Densest packings on the ABC-stacked triangular lattice that avoid given separations

The infinite ABC-stacked triangular lattice consists of the integer points (x, y, z) with x − y ≡ z mod 3, with metric R² = x² + xy + y² + 4z². Each site has an occupation n = 0 or 1. Pairs fall into symmetry classes, and no two particles may form a pair of an excluded class.

class | R² | example | pairs per site
3 | 8 | (0,0,0) to (0,2,1) | 3
4 | 9 | (0,0,0) to (3,0,0) | 3
5 | 11 | (0,0,0) to (2,1,1) | 6
7 | 17 | (0,0,0) to (1,3,1), Δz = ±1 | 6

Bound the greatest density θ of this hard-core gas, over all configurations, when the excluded classes are {3}, {3, 4}, {3, 4, 5} or {3, 4, 5, 7}.

An inequality that holds in every state of a small cluster can be averaged over all the cluster's symmetry images. That makes it a linear constraint on θ = ⟨n⟩ in any configuration, periodic or not. Below, a, b, c, … are the values on a cluster's sites, in order, and brackets give the classes of their pairs.

Excluding {3}.
On the pair a (0,0,0), b (0,2,1) [excluded], ⟨(1−a)(1−b)⟩ = 1 − 2θ ≥ 0. Hence θ ≤ 1/2.
With particles only where z ≡ 0 mod 2 (2-site cell, space group R-3m), θ = 1/2 is attained.

Excluding {3, 4}.
On the equilateral triangle a (0,0,0), b (3,0,0), c (0,3,0) [all pairs excluded], only one particle fits, so 1 − 3θ ≥ 0. Hence θ ≤ 1/3.
With particles only where x + 2y − z ≡ 0 mod 9 (3-site cell, space group C2/m), θ = 1/3 is attained.

Excluding {3, 4, 5}.
On a (0,1,−1), b (1,−2,0), c (−1,−1,0), d (2,−1,0), e (0,0,0), f (3,0,0), g (−2,1,0), k (1,1,0), l (−1,2,0), m (2,2,0), o (0,3,0), p (2,−2,1), r (0,−1,1), s (3,−1,1), t (1,0,1), u (−1,1,1), v (2,1,1), w (0,2,1), add these lines, whose means follow the arrows:
  e + k − (b + f + g + o + p + r + s + v) − 2(d + l + u + w) − 4t → −18θ
  2(rt + tu + tv + tw) + bc + fm + gl + lo + pt + st − (be + de + dk + eg + el + fk + kl + ko + pr + sv) − 2(ce + km) → 0, in a further class 1, with R² = 3
  2dt + br + fv + lu + lw − (ae + ak + cr + er + kv + mv) → 0, in a further class 2, with R² = 5
  dg + do − 2go → 0, in a further class 6, with R² = 12
  bw + fu + gp + os − (bv + cw + fr + mu) → 0, in a further class 7, with R² = 17
Over 414 allowed states the least sum is −4, so 2 − 9θ ≥ 0. Hence θ ≤ 2/9.
With particles only where x − 2y + z ≡ 0 mod 5 (5-site cell, space group C2/m), θ = 1/5, which is 1/45 short.

Excluding {3, 4, 5, 7}.
On a cluster of 26 sites, optimized weights (not listed), checked on all 3,233 allowed states, give 7 − 36θ ≥ 0. Hence θ ≤ 7/36.
With particles only at (2,1,−2), (0,0,0), (−1,2,0), (1,4,0), (−1,1,1), (−1,0,2), (0,1,2), (1,5,2), (0,2,4), (1,3,4), with periods (6,−3,0), (3,3,0), (3,0,6) (54-site cell, space group Cm), θ = 5/27, which is 1/108 short.

excluded classes | sites in the largest cluster that the bound uses | upper bound | packing's density | gap relative to that density
{3} | 2 | 1/2 | 1/2 | 0
{3, 4} | 3 | 1/3 | 1/3 | 0
{3, 4, 5} | 18 | 2/9 | 1/5 | 11%
{3, 4, 5, 7} | 26 | 7/36 | 5/27 | 5.0%